Building the Kantorovich potential of four electrons on 8 sites of a triangular lattice

A finite lattice model has four electrons, at most one per site. Along two unit vectors at 60°, the sites are A (1,0), B (2,0), C (3,0), D (0,1), E (1,1), F (2,1), G (0,2), H (1,2):

   A B C
  D E F
   G H

The Coulomb pair energy 60/r is rounded to w = 60, 35, 30, 23 at squared distances r² = 1, 3, 4, 7. The mean occupations are ρ = A 0.4, B 0.7, C 0.3, D 0.5, E 0.9, F 0.8, G 0.2, H 0.2. A plan is a mixture of configurations (lists of occupied sites) with these means, and V is the least mean repulsion of any plan. No quantum state with these occupations has less.

The pair energies are
   B  C  D  E  F  G  H
A 60 30 60 60 35 35 30
B    60 35 60 60 30 35
C       23 35 60 23 30
D          60 30 60 35
E             60 60 60
F                35 60
G                   60

Given any potential u on the sites, call a configuration's repulsion minus its sum of u its net energy. If c is the lowest of the 70 net energies, averaging gives V ≥ c + Σ u_i ρ_i. Start from the Hartree potential Σ_{j≠i} w_ij ρ_j, rounded: u = A 176, B 175, C 156, D 152, E 179, F 162, G 166, H 177. The lowest is ACGH, with c = 208 − 176 − 156 − 166 − 177 = −467, so V ≥ −467 + 675 = 208.

If every lowest configuration has at most k electrons in a set S, but ρ(S) > k, raising u on S by δ gains δ(ρ(S) − k), until a fuller configuration ties. Each step scans many sets for an S with a large gain. It lists the configurations that are lowest, then one that ties with them soonest and its present net energy.
1. S = EF has ρ = 1.7 but gets none from ACGH. ACEH has 1 there, at 245 − 176 − 156 − 179 − 177 = −443, so δ = 24. Now u = (176, 175, 156, 152, 203, 186, 166, 177), c = −467, V ≥ 248.8.
2. S = BDEF has ρ = 2.9 but gets at most 1 from ACEH, ACGH. BDFH has 3 there, at 255 − 175 − 152 − 186 − 177 = −435, so δ = 32/2 = 16. Now u = (176, 191, 156, 168, 219, 202, 166, 177), c = −483, V ≥ 279.2.
3. S = BE has ρ = 1.6 but gets 1 from ACEH, BDFH. BDEF has 2 there, at 305 − 191 − 168 − 219 − 202 = −475, so δ = 8. Now u = (176, 199, 156, 168, 227, 202, 166, 177), c = −491, V ≥ 284.
4. S = ABCEF has ρ = 3.1 but gets at most 3 from ACEH, BDEF, BDFH. ACEF has 4 there, at 280 − 176 − 156 − 227 − 202 = −481, so δ = 10. Now u = (186, 209, 166, 168, 237, 212, 166, 177), c = −521, V ≥ 285.
5. S = G has ρ = 0.2 but gets none from ACEF, ACEH, BDEF. BEFG has 1 there, at 305 − 209 − 237 − 212 − 166 = −519, so δ = 2. Now u = (186, 209, 166, 168, 237, 212, 168, 177), c = −521, V ≥ 285.4.
6. S = AB has ρ = 1.1 but gets 1 from ACEF, ACEH, BDEF, BEFG. ABFG has 2 there, at 255 − 186 − 209 − 212 − 168 = −520, so δ = 1. Now u = (187, 210, 166, 168, 237, 212, 168, 177), c = −522, V ≥ 285.5.

The lowest configurations can now be mixed into ρ, and such a plan attains the bound:
probability | configuration | repulsion | sum of u
0.5 | BDEF | 35 + 60 + 60 + 60 + 30 + 60 = 305 | 827
0.2 | ACEH | 30 + 60 + 30 + 35 + 30 + 60 = 245 | 767
0.1 | ABFG | 60 + 35 + 35 + 60 + 30 + 35 = 255 | 777
0.1 | ACEF | 30 + 60 + 35 + 35 + 60 + 60 = 280 | 802
0.1 | BEFG | 60 + 60 + 30 + 60 + 60 + 35 = 305 | 827
Hence V = 0.5·305 + 0.2·245 + 0.1·255 + 0.1·280 + 0.1·305 = 285.5, which is 51.63 below the mean field, Σ_{i<j} w_ij ρ_i ρ_j = 337.13. Relative to that 51.63, the gap was 150% initially, 71% after step 1, 2.9% after step 3 and 0.19% after step 5.